A waveguide of width 2 with two bulges

x | 0 | 2 | 8 | 10 | 12 | 18 | 21 | 23
ceiling | 2 | 5 | 1 | 3 | 3 | 3 | 1 | 0
floor | 0 | 1 | 0 | 1 | −1 | 0 | −1 | −2

Two hard walls run straight between these heights, and level beyond them. Bound the eigenvalues λₙ of −∇² below the continuum.

Bounds are rounded outwards (lower ones down, upper ones up), and all levels with the potential V are rounded down. Gaps and percentages come from the printed numbers, and those over 300% keep two significant digits.

The continuum's edge is π²/4 = 2.467401. A cross-section of width w costs at least V = π²/w², so the lowest level of −f″ + Vf is a lower bound. Trial states f(x) times the local transverse ground state instead see W = V + (π²(a² + ab + b²)/3 + (a − b)²/4)/w², where a and b are the floor's and ceiling's slopes. So every level of −f″ + Wf is an upper bound (Born–Huang).

x | w | a, b | Ww²
0 to 2 | 2 to 4 | 1/2, 3/2 | 25π²/12 + 1/4 = 20.81
2 to 8 | 4 to 1 | −1/6, −2/3 | 43π²/36 + 1/16 = 11.85
8 to 10 | 1 to 2 | 1/2, 1 | 19π²/12 + 1/16 = 15.69
10 to 12 | 2 to 4 | −1, 0 | 4π²/3 + 1/4 = 13.41
12 to 18 | 4 to 3 | 1/6, 0 | 109π²/108 + 1/144 = 9.968
18 to 21 | 3 to 2 | −1/3, −2/3 | 34π²/27 + 1/36 = 12.46
21 to 23 | 2 | −1/2, −1/2 | 5π²/4 = 12.34

At the energy edge − κ², the solution that decays on the left starts with f′/f = κ. By Sturm, a level lies lower exactly if f has a node or ends with f′/f < −κ. In unit steps, integrate with each step's least V at κ = 1.3, and with its largest W at κ = 1.2. The integration carries unrounded values.

to x | w there | least V | f′/f | largest W | f′/f
1 | 3 | 1.097 | 0.730 | 5.203 | 2.026
2 | 4 | 0.617 | 0.316 | 2.312 | 1.202
3 | 7/2 | 0.617 | 0.110 | 0.967 | 0.512
4 | 3 | 0.806 | 0.124 | 1.317 | 0.529
5 | 5/2 | 1.097 | 0.372 | 1.896 | 0.856
6 | 2 | 1.579 | 0.780 | 2.963 | 1.351
7 | 3/2 | 2.467 | 1.253 | 5.267 | 2.045
8 | 1 | 4.386 | 1.882 | 11.851 | 3.288
9 | 3/2 | 4.386 | 1.899 | 15.689 | 3.829
10 | 2 | 2.467 | 1.337 | 6.973 | 2.447
11 | 3 | 1.097 | 0.735 | 3.352 | 1.559
12 | 4 | 0.617 | 0.318 | 1.490 | 0.832
13 | 23/6 | 0.617 | 0.111 | 0.678 | 0.224
14 | 11/3 | 0.672 | 0.001 | 0.741 | −0.074
15 | 7/2 | 0.734 | −0.043 | 0.814 | −0.331
16 | 10/3 | 0.806 | −0.015 | 0.897 | −0.714
17 | 19/6 | 0.888 | 0.093 | 0.994 | −2.695
18 | 3 | 0.984 | 0.264 | 1.108 | node
19 | 8/3 | 1.097 | 0.446 | 1.752 | –
20 | 7/3 | 1.388 | 0.697 | 2.288 | –
21 | 2 | 1.813 | 0.969 | 3.114 | –
22 | 2 | 2.467 | 1.272 | 3.084 | –
23 | 2 | 2.467 | 1.298 | 3.084 | –

The first ends above −1.3 with no node, so no level is below 0.7774. The second has a node, so λ₁ ≤ 1.028. These and finer steps give these levels, where with V only the first is a bound:

step | levels with V | with W
1 | 0.8272, 0.9678, 1.167, 1.561, 1.692, 2.020, 2.4223, 2.46180 | 0.9877, 1.463, 1.744, 2.084
1/4 | 0.8683, 1.070, 1.232, 1.661, 1.871, 2.149 | 0.9364, 1.373, 1.518, 1.934
1/32 | 0.8818, 1.107, 1.253, 1.694, 1.933, 2.190 | 0.9232, 1.351, 1.467, 1.897

Cutting off a lead 1.5 widths down with a Robin wall of coefficient κ leaves a tail that costs at least its threshold minus κ². So λₙ is at least the smaller of that and the cut region's n-th level, which finite elements bound by Lehmann–Goerisch. The same functions, with tails that decay at the rate κ, give upper bounds. Binding is the edge minus the upper bound.

n | κ | lower | upper | binding/edge | gap/binding
1 | 1.247 | 0.911637 | 0.911638 | 63.1% | 6.4×10⁻⁵%
2 | 1.069 | 1.32234 | 1.32235 | 46.4% | 0.00087%
3 | 1.06 | 1.34312 | 1.34313 | 45.6% | 0.00089%
4 | 0.7905 | 1.84235 | 1.84237 | 25.3% | 0.0032%
5 | 0.3816 | 2.32171 | 2.32173 | 5.90% | 0.014%
6 | 0.2614 | 2.39903 | 2.39905 | 2.77% | 0.029%

Neumann cuts at x = 0 and 23 leave level 7 at or above 2.850, so exactly six levels lie below the edge. Of the binding energies of the first six, in steps of 1/32, V gives 102%, 119%, 108%, 124%, 370% and 410%, and W gives 99%, 97%, 89%, 91%, nothing and nothing.